A lower bound worked in full for H₂NSi⁻ with Si–N at 3 Å, (4e, 4o)

The model geometry is planar C2v, with these bond lengths in Å: Si–N 1.77; each N–H 1.02. Angle: H1–N–H2 109°. From there Si–N is set to 3 Å, the pieces moving rigidly. H is the Coulomb Hamiltonian of 4 electrons in the 4 natural orbitals of a ¹A₁ CASSCF/cc-pVDZ solution, with 10 inner orbitals (6 a₁, 2 b₁, 2 b₂) kept full.

Orbitals (C2v labels; main atomic weights):
1 (a₁): σ(Si–N); N 2p 56%, N 2s 22%
2 (b₂): Si 3p
3 (b₁): Si 3pπ
4 (a₁): σ*(Si–N); Si 3p 60%, N 2p 16%, non-valence 20%

With E_pq = Σ_σ a†_pσ a_qσ, and leaving out the constant energy of the nuclei and inner orbitals, H = Σ h_pq E_pq + ½ Σ (pq|rs)(E_pq E_rs − δ_qr E_ps). The integrals below, rounded to whole millihartrees (mEh), define this finite model, whose lower bounds say nothing about the continuum. Those not related to them by permutation symmetry are zero.
h₁₁ = −1103, h₂₂ = −768, h₃₃ = −769, h₄₄ = −690, h₁₄ = −115
(11|11) = 542, (22|22) = 341, (33|33) = 340, (44|44) = 421, (11|22) = 199, (11|33) = 202, (11|44) = 445, (22|33) = 303, (22|44) = 248, (33|44) = 250
(12|12) = 3, (13|13) = 3, (14|14) = 144, (23|23) = 19, (24|24) = 11, (34|34) = 11
(11|14) = 173, (12|24) = −6, (13|34) = −5, (14|22) = −38, (14|33) = −37, (14|44) = 111

Enclose its lowest singlet energy E by a trial state and a certificate short enough to check.

Energy bounds are rounded outwards (lower ones down, upper ones up), and floors on eigenvalues and the certificate's constant are rounded down. Gaps come from the printed energies.

The determinant Φ with occupations |2200⟩ has E₀ = 2h₁₁ + 2h₂₂ + (11|11) + (22|22) + 4(11|22) − 2(12|12) = −2069. These orthogonal functions have its spin:
E₄₁²Φ/2, with coupling to Φ (14|14) = 144, lies −2h₁₁ + 2h₄₄ − (11|11) + (44|44) − 4(11|22) + 4(22|44) + 2(12|12) − 2(24|24) = 885 above it
E₃₂²Φ/2, with coupling to Φ (23|23) = 19, lies −2h₂₂ + 2h₃₃ − (22|22) + (33|33) − 4(11|22) + 4(11|33) + 2(12|12) − 2(13|13) = 9 above it
E₃₁²E₄₂²Φ/4, with coupling to Φ 0
On Φ and these, H − E₀ has the lower triangle [0; 144, 885; 19, 0, 9; 0, 19, 144, 890]. The coefficients 1, −0.16, −0.79, 0.13 give E ≤ −2069 − 63.1541/1.6666 ≤ −2106.89. Full CI, which is numerically exact, gives E ≤ −2106.908, so the correlation energy E₀ − E is 37.908 mEh.

On 4 electrons, H is a sum over pairs of K = (h + h′)/3 + v, where h and h′ act on the pair's two electrons and v is their repulsion. A singlet has on average 3 singlet and 3 triplet pairs. Each costs at least K's lowest eigenvalue for its spin (the D condition). The normalized pair 11 has 2×(−1103)/3 + 542 = −193.3, and 12 has (−1103 − 768)/3 + 199 ± 3. Here are K's blocks, as rounded lower triangles, each with a floor on its eigenvalues that was proved by exact elimination.
Singlet 11, 14, 22, 33, 44: [−193.3; 190.4, −8.7; 3.0, −8.5, −171.0; 3.0, −7.1, 19.0, −172.7; 144.0, 102.8, 11.0, 11.0, −39.0] ≥ −332.3
Singlet 12, 24: [−421.7; −82.3, −227.0] ≥ −451.9
Singlet 13, 34: [−419.0; −80.3, −225.3] ≥ −448.0
Singlet 23: at least −190.4
Triplet 12, 24: [−427.7; 70.3, −249.0] ≥ −452.1
Triplet 13, 34: [−425.0; 70.3, −247.3] ≥ −449.5
Triplet 14: at least −296.7
Triplet 23: at least −228.4
So E ≥ −3×451.9 − 3×452.1 = −2712.0, a gap of 1596% of the correlation energy.

Holes give the Q condition. The full shell has the Fock elements F₁₁ = −1103 + 542 + 2×199 − 3 + 2×202 − 3 + 2×445 − 144 = 981, F₂₂ = −768 + 341 + 2×199 − 3 + 2×303 − 19 + 2×248 − 11 = 1040, F₃₃ = −769 + 340 + 2×202 − 3 + 2×303 − 19 + 2×250 − 11 = 1048, F₄₄ = −690 + 421 + 2×445 − 144 + 2×248 − 11 + 2×250 − 11 = 1451 and F₁₄ = 30, and the energy tr(h + F) = 1190. Its 4 holes have −F for h and the same repulsion, and form 3 singlet and 3 triplet pairs.
Singlet 11, 14, 22, 33, 44: [−112.0; 230.5, −221.7; 3.0, −8.5, −352.3; 3.0, −7.1, 19.0, −358.7; 144.0, 142.8, 11.0, 11.0, −546.3] ≥ −609.8
Singlet 12, 24: [−471.7; −54.0, −571.3] ≥ −595.0
Singlet 13, 34: [−471.3; −52.0, −572.0] ≥ −594.1
Singlet 23: −374.0
Triplet 12, 24: [−477.7; 42.0, −593.3] ≥ −607.0
Triplet 13, 34: [−477.3; 42.0, −594.0] ≥ −607.6
Triplet 14: at least −509.7
Triplet 23: −412.0
So E ≥ 1190 − 3×609.8 − 3×607.6 = −2462.2, a gap of 937%.

Subtracting squares first does better. Let γ_pq = ⟨E_pq⟩ and Γ_pq,rs = Σ_στ ⟨a†_pσ a†_qτ a_sτ a_rσ⟩ = Γ_qp,sr = Γ_rs,pq in a real state, so that ⟨H⟩ = Σ h_pq γ_pq + ½ Σ (pr|qs) Γ_pq,rs. ‖B‖² is ⟨B†B⟩ summed over any spin components, P†_pq = a†_p↑a†_q↓ + a†_q↑a†_p↓ (one term if p = q), and σ_pq = a†_p σ a_q with Pauli's matrices.
s₁ = ‖P†₁₁ + 0.31P†₁₄ + 0.16P†₄₄‖² = 1.2178 − 1.0961γ₁₁ − 0.1217γ₄₄ − 0.7192γ₁₄ + 0.5Γ₁₁,₁₁ + 0.0961Γ₁₄,₁₄ + 0.0961Γ₁₄,₄₁ + 0.0128Γ₄₄,₄₄ + 0.62Γ₁₁,₁₄ + 0.16Γ₁₁,₄₄ + 0.0992Γ₁₄,₄₄
s₂ = ‖σ₁₁ + 0.25σ₂₂ + 0.25σ₃₃‖² = 3γ₁₁ + 0.1875γ₂₂ + 0.1875γ₃₃ − 3Γ₁₁,₁₁ − 0.5Γ₁₂,₁₂ − Γ₁₂,₂₁ − 0.5Γ₁₃,₁₃ − Γ₁₃,₃₁ − 0.1875Γ₂₂,₂₂ − 0.125Γ₂₃,₂₃ − 0.25Γ₂₃,₃₂ − 0.1875Γ₃₃,₃₃
s₃ = ‖σ₄₄ + 0.49σ₂₂ + 0.46σ₃₃ + 0.28σ₁₄‖² = 0.7203γ₂₂ + 0.6348γ₃₃ + 3.2352γ₄₄ − 0.1568Γ₁₄,₁₄ − 0.0784Γ₁₄,₄₁ − 0.7203Γ₂₂,₂₂ − 0.4508Γ₂₃,₂₃ − 0.9016Γ₂₃,₃₂ − 0.98Γ₂₄,₂₄ − 1.96Γ₂₄,₄₂ − 0.6348Γ₃₃,₃₃ − 0.92Γ₃₄,₃₄ − 1.84Γ₃₄,₄₃ − 3Γ₄₄,₄₄ − 0.5488Γ₁₂,₂₄ − 0.2744Γ₁₂,₄₂ − 0.5152Γ₁₃,₃₄ − 0.2576Γ₁₃,₄₃ − 1.68Γ₁₄,₄₄
s₄ = ‖P†₁₄ − 0.3P†₁₁ − 0.03P†₄₄‖² = 2.0909 − 1.09γ₁₁ − 1.0009γ₄₄ + 0.66γ₁₄ + 0.045Γ₁₁,₁₁ + Γ₁₄,₁₄ + Γ₁₄,₄₁ + 0.00045Γ₄₄,₄₄ − 0.6Γ₁₁,₁₄ + 0.009Γ₁₁,₄₄ − 0.06Γ₁₄,₄₄
s₅ = ‖P†₁₄ − 0.53P†₂₂ − 0.39P†₃₃‖² = 2.433 − γ₁₁ − 0.2809γ₂₂ − 0.1521γ₃₃ − γ₄₄ + Γ₁₄,₁₄ + Γ₁₄,₄₁ + 0.14045Γ₂₂,₂₂ + 0.07605Γ₃₃,₃₃ − 1.06Γ₁₄,₂₂ − 0.78Γ₁₄,₃₃ + 0.2067Γ₂₂,₃₃
s₆ = ‖P†₂₂ + 0.8P†₁₄ + 0.69P†₃₃‖² = 2.7561 − 0.64γ₁₁ − γ₂₂ − 0.4761γ₃₃ − 0.64γ₄₄ + 0.64Γ₁₄,₁₄ + 0.64Γ₁₄,₄₁ + 0.5Γ₂₂,₂₂ + 0.23805Γ₃₃,₃₃ + 1.6Γ₁₄,₂₂ + 1.104Γ₁₄,₃₃ + 0.69Γ₂₂,₃₃

In ⟨H⟩ − 623.2s₁ − 44.5s₂ − 19s₃ − 21.1s₄ − 28.5s₅ − 10s₆, these coefficients change:
constant: −1.2178×623.2 − 2.0909×21.1 − 2.433×28.5 − 2.7561×10 ≥ −899.96
γ₁₁: −1103 + 1.0961×623.2 − 3×44.5 + 1.09×21.1 + 28.5 + 0.64×10 ≈ −495.51
γ₂₂: −768 − 0.1875×44.5 − 0.7203×19 + 0.2809×28.5 + 10 ≈ −772.02
γ₃₃: −769 − 0.1875×44.5 − 0.6348×19 + 0.1521×28.5 + 0.4761×10 ≈ −780.31
γ₄₄: −690 + 0.1217×623.2 − 3.2352×19 + 1.0009×21.1 + 28.5 + 0.64×10 ≈ −619.61
γ₁₄: −230 + 0.7192×623.2 − 0.66×21.1 ≈ 204.28
Γ₁₁,₁₁: 271 − 0.5×623.2 + 3×44.5 − 0.045×21.1 ≈ 91.95
Γ₁₂,₁₂: 199 + 0.5×44.5 = 221.25
Γ₁₂,₂₁: 3 + 44.5 = 47.5
Γ₁₃,₁₃: 202 + 0.5×44.5 = 224.25
Γ₁₃,₃₁: 3 + 44.5 = 47.5
Γ₁₄,₁₄: 445 − 0.0961×623.2 + 0.1568×19 − 21.1 − 28.5 − 0.64×10 ≈ 332.09
Γ₁₄,₄₁: 144 − 0.0961×623.2 + 0.0784×19 − 21.1 − 28.5 − 0.64×10 ≈ 29.6
Γ₂₂,₂₂: 170.5 + 0.1875×44.5 + 0.7203×19 − 0.14045×28.5 − 0.5×10 ≈ 183.53
Γ₂₃,₂₃: 303 + 0.125×44.5 + 0.4508×19 ≈ 317.13
Γ₂₃,₃₂: 19 + 0.25×44.5 + 0.9016×19 ≈ 47.26
Γ₂₄,₂₄: 248 + 0.98×19 = 266.62
Γ₂₄,₄₂: 11 + 1.96×19 = 48.24
Γ₃₃,₃₃: 170 + 0.1875×44.5 + 0.6348×19 − 0.07605×28.5 − 0.23805×10 ≈ 185.86
Γ₃₄,₃₄: 250 + 0.92×19 = 267.48
Γ₃₄,₄₃: 11 + 1.84×19 = 45.96
Γ₄₄,₄₄: 210.5 − 0.0128×623.2 + 3×19 − 0.00045×21.1 ≈ 259.51
Γ₁₁,₁₄: 346 − 0.62×623.2 + 0.6×21.1 ≈ −27.72
Γ₁₁,₄₄: 144 − 0.16×623.2 − 0.009×21.1 ≈ 44.1
Γ₁₂,₂₄: −12 + 0.5488×19 ≈ −1.57
Γ₁₂,₄₂: −76 + 0.2744×19 ≈ −70.79
Γ₁₃,₃₄: −10 + 0.5152×19 ≈ −0.21
Γ₁₃,₄₃: −74 + 0.2576×19 ≈ −69.11
Γ₁₄,₂₂: −12 + 1.06×28.5 − 1.6×10 = 2.21
Γ₁₄,₃₃: −10 + 0.78×28.5 − 1.104×10 = 1.19
Γ₁₄,₄₄: 222 − 0.0992×623.2 + 1.68×19 + 0.06×21.1 ≈ 193.36
Γ₂₂,₃₃: 19 − 0.2067×28.5 − 0.69×10 ≈ 6.21
Sharing each, unrounded, among its equal moments gives new integrals, and a new K.
Singlet 11, 14, 22, 33, 44: [−146.44; 28.55, −10.02; 3.00, 1.56, −147.63; 3.00, 0.84, 6.21, −148.49; 44.10, 184.88, 11.00, 11.00, 105.96] ≥ −154.60
Singlet 12, 24: [−153.76; −2.13, −149.02] ≥ −154.58
Singlet 13, 34: [−153.52; −0.61, −153.20] ≥ −154.00
Singlet 23: at least −153.07
Triplet 12, 24: [−248.76; 0.56, −245.50] ≥ −248.86
Triplet 13, 34: [−248.52; 0.40, −245.12] ≥ −248.58
Triplet 14: at least −69.22
Triplet 23: at least −247.58
So E ≥ −899.96 − 3×154.60 − 3×248.86 = −2110.34, a gap of 9.1%, and with the short trial state −2110.34 ≤ E ≤ −2106.89.

What each square buys, with the weights optimized afresh each time:
square | E ≥ with those up to it | E ≥ with all but it
s₁ | −2321 | −2704
s₂ | −2168.7 | −2292.5
s₃ | −2130.9 | −2139.5
s₄ | −2115.9 | −2117.2
s₅ | −2112.8 | −2114.8
s₆ | −2110.3 | −2112.8

A semidefinite program over all squares of aa, a†a† and a†a (DQG) certifies −2106.974 (a gap of 0.17%, in 0.02 s). Adding T1 and T2′, the sums of two squares of cubic operators whose three-electron terms cancel, gives −2106.909 (within 0.002 mEh).